A two-dimensional donor in a disc with a magnetic field and a flux line: hypervirial bounds

In effective atomic units, H = ½(−i∇ + A)² − 1/r acts in the 2D continuum region r < 0.5, with ψ = 0 at r = 0.5. The vector potential A_φ = 4r + (1/3)/r describes a uniform field B = 8 and a line of 1/3 flux quanta at the centre. States go as e^(imφ). The wave function is regular at r = 0. Use moments of the density to locate E, the lowest level with m = 0, and its force on the wall at r = R = 0.5, meaning −∂E/∂R at fixed potential. Levels are counted within that sector.

Bounds, including intermediate ones, are rounded outwards (lower ones down, upper ones up), and the e at which the search starts is rounded down. Gaps come from the printed numbers.

Here ½(m/r + A_φ)² = (1/18)/r² + 4/3 + 8r², so the kinetic energy has angular momentum 1/3. With r = ½x and e = ½E, u = √r × (radial function) obeys −u″ + Qu = eu, where Q = −(5/36)/x² − 1/x + 2/3 + x². Let ∫u² dx = 1 and w = u′(1)². For g(0) = 0, the commutator with g∂ + ∂g gives ⟨Dg⟩ = g(1)w, where Dg = ½g‴ + 2(e − Q)g′ − Q′g. So
  g = x: w = 2e + ⟨1/x⟩ − 4/3 − 4⟨x²⟩
  g = x²: w = 4e⟨x⟩ + (5/18)⟨1/x⟩ + 3 − (8/3)⟨x⟩ − 6⟨x³⟩
  g = x³: w = 6e⟨x²⟩ + 32/9 + 5⟨x⟩ − 4⟨x²⟩ − 8⟨x⁴⟩
  g = x⁴: w = 8e⟨x³⟩ + (77/6)⟨x⟩ + 7⟨x²⟩ − (16/3)⟨x³⟩ − 10⟨x⁵⟩
  g = x⁵: w = 10e⟨x⁴⟩ + (280/9)⟨x²⟩ + 9⟨x³⟩ − (20/3)⟨x⁴⟩ − 12⟨x⁶⟩
  g = x⁶: w = 12e⟨x⁵⟩ + (1105/18)⟨x³⟩ + 11⟨x⁴⟩ − 8⟨x⁵⟩ − 14⟨x⁷⟩
If Dg > 0 inside and g(1) ≤ 0, the two sides have opposite signs, so no level has that e. Dg is linear in e, so checking two energies excludes all between. The windows below are placed knowing the levels, from local-energy bounds.

The terms 4/3 + 8r² are at least 4/3. Removing the wall at r = 0.5 lowers every level, to the Coulomb level n = 1/3 + 1/2 = 5/6, so E ≥ −1²/(2·(5/6)²) + 4/3 ≥ 0.6133. The search therefore starts at e = 0.

g = x − 3x² + 2x³ has g(1) = 0 and
  x·Dg = e(2x − 12x² + 12x³) + 1/6 − (29/9)x + 18x² − 12x³ + 18x⁴ − 16x⁵.
At e = 0 that is 1/6 − (29/9)x + 18x² − 12x³ + 18x⁴ − 16x⁵, which stays above 0.013 on 0 < x < 1, coming closest near x = 0.10.
At e = 3 that is 1/6 + (25/9)x − 18x² + 24x³ + 18x⁴ − 16x⁵, which stays above 0.13 on 0 < x < 1, coming closest near x = 0.31.
This excludes 0 ≤ e ≤ 3.

g = 2x − 7x² + 7x³ − 2x⁴ has g(1) = 0 and
  x·Dg = e(4x − 28x² + 42x³ − 16x⁴) + 1/18 + (11/9)x + 28x² − 50x³ + (158/3)x⁴ − 56x⁵ + 20x⁶.
At e = 3 that is 1/18 + (119/9)x − 56x² + 76x³ + (14/3)x⁴ − 56x⁵ + 20x⁶, which stays above 0.055 on 0 < x < 1, coming closest near x = 0.
At e = 4 that is 1/18 + (155/9)x − 84x² + 118x³ − (34/3)x⁴ − 56x⁵ + 20x⁶, which stays above 0.055 on 0 < x < 1, coming closest near x = 0.
This excludes 3 ≤ e ≤ 4.

g = 9x − 25x² − 10x³ + 67x⁴ − 55x⁵ + 14x⁶ has g(1) = 0 and
  x·Dg = e(18x − 100x² − 60x³ + 536x⁴ − 550x⁵ + 168x⁶) + 37/18 − (1103/9)x + (1753/2)x² − (11143/9)x³ + (1414/9)x⁴ + (1802/3)x⁵ − 782x⁶ + 660x⁷ − 196x⁸.
At e = 4 that is 37/18 − (455/9)x + (953/2)x² − (13303/9)x³ + (20710/9)x⁴ − (4798/3)x⁵ − 110x⁶ + 660x⁷ − 196x⁸, which stays above 0.38 on 0 < x < 1, coming closest near x = 0.08.
At e = 5.5 that is 37/18 − (212/9)x + (653/2)x² − (14113/9)x³ + (27946/9)x⁴ − (7273/3)x⁵ + 142x⁶ + 660x⁷ − 196x⁸, which stays above 0.58 on 0 < x < 1, coming closest near x = 0.45.
This excludes 4 ≤ e ≤ 5.5.

Local-energy bounds show that the lowest level is the only one between e = 5.5 and 20, with the next Δ ≈ 27.4 higher. For each degree of g, linear programs extend chains of excluded windows inwards from those two values until the steps become small, each aimed part of the way to the known level and checked exactly. On what is left, any g with g(1) = 1 puts w between the extremes of Dg.
degree | new windows | e ≥ | e ≤ | gap/Δ | w ≥ | w ≤ | seconds
4 | 0 | 5 | 20 | 0.55 | – | – | 0.05
6 | 5 | 6 | 20 | 0.51 | – | – | 0.1
8 | 8 | 6 | 20 | 0.51 | 13 | 45 | 0.3
10 | 9 | 6 | 19 | 0.47 | 13 | 42 | 0.3
12 | 6 | 6 | 18 | 0.44 | 13 | 41 | 0.3
14 | 1 | 6 | 18 | 0.44 | 13 | 41 | 0.2
16 | 0 | 6 | 18 | 0.44 | 13 | 41 | 0.2
The best of these give 12 ≤ E ≤ 36, and the force w/(2R³) = w/0.25 lies between 52 and 164.

The eigenfunction has e ≈ 6.586, ⟨1/x⟩ ≈ 2.8660, ⟨x⟩ ≈ 0.45604 and ⟨x²⟩ ≈ 0.24291 (uncertified), so the first relation reads w ≈ 13.172 + 2.866 − 1.333 − 0.972 ≈ 13.7.